Weighted clusters for the spin-1/2 J–Q model on an eight-coordinated hexagonal net, J = (1, 0.8), Q = 5

Spins 1/2 sit on an infinite eight-coordinated hexagonal net. Its 3D cell has three sites (A1 to A3), and A2(0,0,−1) is A2 shifted by (0,0,−1) cells. Each cell's twelve bonds form two symmetry classes:
class 1, J₁ = 1: A1–A2(0,0,−1), A1–A2(−1,0,−1), A1–A3(0,0,1), A1–A3(−1,−1,1), A2–A3, A2–A3(0,−1,0) (making separate nets)
class 2, J₂ = 0.8: A1–A2, A1–A2(−1,0,0), A1–A3, A1–A3(−1,−1,0), A2–A3(0,0,1), A2–A3(0,−1,1) (making a connected net)
H = Σ J Sᵢ·Sⱼ − Q Σ R counts each bond once, with Q = 5 and ħ = 1. Each cell has a term R on the rings A1–A2(−1,0,0)–A1(0,0,1)–A2, A1–A2(0,0,−1)–A1(1,0,0)–A2, A1–A3(−1,−1,1)–A1(0,0,1)–A3(0,0,1), A1–A3–A1(1,1,0)–A3(0,0,1), A2–A3(0,−1,1)–A2(0,0,1)–A3(0,0,1) and A2–A3–A2(0,1,0)–A3(0,0,1). On a ring 1–2–3–4, R = Π₁₂Π₃₄ + Π₁₄Π₂₃, with the singlet projector Πᵢⱼ = 1/4 − Sᵢ·Sⱼ. Bound the ground-state energy per site, e.

Bounds are rounded outwards (lower ones down, upper ones up). Unless stated otherwise, gaps and percentages come from the printed numbers.

Let c₁, c₂ be the means of ⟨S·S⟩ over each class and r that of ⟨R⟩ over the rings. Then e = 2c₁ + 1.6 c₂ − 10r. One bond has S·S = −3/4, 1/4 at total spin 0, 1, with levels −0.75, 0.25 in class 1; −0.6, 0.2 in class 2. R lies between 0 and 3/2. Term by term, e ≥ −2 × 0.75 − 2 × 0.6 − 2 × 7.5 = −17.7000.

Any state bounds e from above. These repeat a unit along the given cell vectors, perhaps with commuting or disjoint gates on top, so that interval arithmetic can evaluate them on the infinite lattice.
optimized unit | repeated by | e ≤
three unentangled spins | (1,0,0) (0,1,0) (0,0,1) | −3.6333
one 15-site cluster | (2,2,−1) (1,0,1) (0,1,1) | −4.2792
one 15-site cluster joined by three 4-site and one 3-site gate | (1,1,−2) (1,0,1) (0,1,2) | −4.4654

For Anderson's cluster bound, spread one cell's total couplings, 6 for c₁, 4.8 for c₂ and −30 for r, over the matching terms in a cluster, to make an operator W. Averaged over its symmetry copies, ⟨W⟩ = 3e in the ground state, so e ≥ λ/3 for its lowest eigenvalue λ. The weights can be tuned, and other terms added with weights that cancel over equivalent places, since neither changes that average. These are six of 49 clusters tried with tuned weights, each the best trade-off of bound and simplicity in its size range, except V, picked as a weaker contrast:
I, a square with two of its 18 neighbours: A1, A2, A1(1,0,0), A2(0,0,−1), A3, A3(0,−1,0)
II, a triangle with four of its 16 neighbours: A1, A2, A3, A2(0,0,−1), A3(0,0,1), A1(1,0,0), A1(1,1,0)
III, A1 with its eight neighbours and two further sites: A1, A2, A3, A2(−1,0,0), A3(−1,−1,0), A1(0,0,1), A1(0,0,−1), A2(0,0,−1), A3(0,0,1), A2(−1,0,−1), A3(−1,−1,1)
IV, a triangle with ten of its 16 neighbours: A1, A2, A3, A2(0,0,−1), A3(0,0,1), A1(0,0,1), A1(0,0,−1), A2(−1,0,0), A3(−1,−1,0), A2(−1,0,−1), A3(−1,−1,1), A1(1,0,0), A1(1,1,0)
V, A1 with its eight neighbours and four further sites: A1, A2, A3, A2(−1,0,0), A3(−1,−1,0), A2(0,0,−1), A3(0,0,1), A2(−1,0,−1), A3(−1,−1,1), A2(0,1,0), A3(−1,0,0), A3(0,−1,0), A2(−1,−1,0)
VI, A1 with its eight neighbours and six further sites: A1, A2, A3, A2(−1,0,0), A3(−1,−1,0), A1(0,0,1), A1(0,0,−1), A2(0,0,−1), A3(0,0,1), A2(−1,0,−1), A3(−1,−1,1), A1(1,0,0), A1(−1,0,0), A1(1,1,0), A1(−1,−1,0)

The table has certified lower bounds on e, with the number of free weights in brackets. The gap is from a row's best bound to the best trial state's energy, relative to 3.2154, that state's depth below the infinite-temperature energy −1.25.
cluster | sites | bonds by class | equal weights | tuned weights | added pair terms | added four-site terms | gap | seconds
I | 6 | 4+6 | −10.9013 | −9.4004 (1) | none free | none free | 153% | <0.1
II | 7 | 5+6 | −12.2597 | −8.2067 (4) | none free | −8.2035 (5) | 116% | <0.1
III | 11 | 10+12 | −8.7628 | −7.0285 (5) | −6.9802 (8) | −6.7078 (34) | 70% | 1
IV | 13 | 12+14 | −9.0770 | −6.5664 (14) | −6.5141 (28) | not run | 64% | 3
V | 13 | 10+12 | −14.3826 | −8.4050 (4) | −8.2454 (9) | not run | 118% | 0.8
VI | 15 | 14+16 | −8.8877 | −6.3549 (8) | −6.2772 (16) | not run | 56% | 14
On VI, tuned weights close 57% of the gap from −8.8877 and added pair terms 1.8%. The 11 sites of III beat the 13 of V by 1.5376.

Number the sites of VI from 1 to 15. Each row's terms share its weight evenly.
for | terms | equal weight | mean in a ground state of that W | tuned weight
c₁ | 1–8, 1–9, 1–10, 1–11 | 12/7 | −0.259 | 9.73
c₁ | 2–3, 4–5 | 6/7 | 0.150 | 3.93
c₁ | 2–6, 3–7, 4–6, 5–7 | 12/7 | −0.345 | −0.26
c₁ | 8–12, 9–14, 10–13, 11–15 | 12/7 | −0.477 | −7.4
c₂ | 1–2, 1–3, 1–4, 1–5 | 1.2 | −0.265 | 8.46
c₂ | 2–9, 3–8, 4–11, 5–10 | 1.2 | 0.166 | 9.06
c₂ | 2–12, 3–14, 4–13, 5–15 | 1.2 | −0.449 | −9.42
c₂ | 6–9, 6–11, 7–8, 7–10 | 1.2 | −0.318 | −3.3
r | 1–4–6–2, 7–5–1–3 | −7.5 | 0.743 | −5.45
r | 1–3–14–9, 1–8–12–2, 13–10–1–4, 15–5–1–11 | −15 | 0.873 | −18.61
r | 1–11–6–9, 7–10–1–8 | −7.5 | 0.699 | −5.94
Equal weights let r be 0.699 on 1–11–6–9 but 0.873 on the equivalent 1–3–14–9. Tuning gives these two terms the weights −3.0 and −4.7, and both means become 0.571 in a mixture of the tuned W's lowest states. For total Sᶻ = 3/2, 5/2, 7/2, 9/2, 11/2, W's lowest levels are −19.0658, −19.0658, −19.0658, −16.3349, −12.3095, and no other sector goes below the least of them. With these rounded weights, interval Cholesky factorization proves W ≥ −19.0658, so e ≥ −6.3553. The table's −6.3549 comes from a separate certificate, with the weights tuned to seven decimals.

That optimum still tells apart operators that the lattice makes equivalent. Added terms equalize the sets (a), (b) and (c) in turn, each the best of up to four tried, using four of the eight further free weights.
set | added terms | mean just before its turn | weight
(a) | S·S on 1–12, 1–13, 1–14, 1–15 | 0.045 | −2.77
(a) | S·S on 2–4, 3–5 | 0.126 | 1.08
(a) | S·S on 8–10, 9–11 | 0.142 | 1.69
(b) | S·S on 1–6, 1–7 | 0.120 | −3.53
(b) | S·S on 2–8, 3–9, 4–10, 5–11 | 0.181 | 3.53
(c) | S·S on 2–7, 3–6, 4–7, 5–6 | −0.036 | −1.32
(c) | S·S on 8–9, 10–11 | 0.031 | 1.32
The eleven earlier weights are now 13.22, 3.96, −3.44, −7.74, 14.42, 6.73, −8.64, −7.71, −5.53, −17.04, −7.43. With this rounding, W ≥ −18.8417, so e ≥ −6.2806, a gain of 0.0747. With unrounded weights, the three steps bring 37%, 42% and 21% of the gain. The table's −6.2772 comes from a separate certificate, with all 16 free weights tuned to seven decimals.

The best lower bound is the table's entry for VI with added pair terms, whose certificate isn't printed. So −6.2772 ≤ e ≤ −4.4654, which is 0.8321 to 2.6439 below the unentangled state's −3.6333.
uncertified mean | optimum of cluster VI | best trial state | difference × coefficient in e
c₁ | −0.1893 | −0.1116 | 0.1554
c₂ | −0.1590 | −0.1211 | 0.0606
r | 0.5644 | 0.4048 | 1.5960
The last column adds up to 1.8120, which differs from cluster VI's gap of 1.8118 owing to rounding.

Retuning cluster IV, without added terms, at other values of Q gives these bounds, beside its uncertified means:
Q | e ≥ | c₁ | c₂ | r
2 | −3.0173 | −0.21 | −0.16 | 0.59
3 | −4.1971 | −0.20 | −0.16 | 0.59
4 | −5.3808 | −0.20 | −0.16 | 0.59
6 | −7.7532 | −0.19 | −0.16 | 0.59
7 | −8.9406 | −0.19 | −0.16 | 0.59
9 | −11.3166 | −0.19 | −0.16 | 0.59
Used as a trial state at another Q, the original ground state has energy e + (−2r)(Q − 5), which can't be below that row's bound. Since e ≤ −4.4654, Q = 9 gives r ≤ (−11.3166 + 4.4654)/(−8) ≤ 0.857 and Q = 2 gives r ≥ (−3.0173 + 4.4654)/6 ≥ 0.241.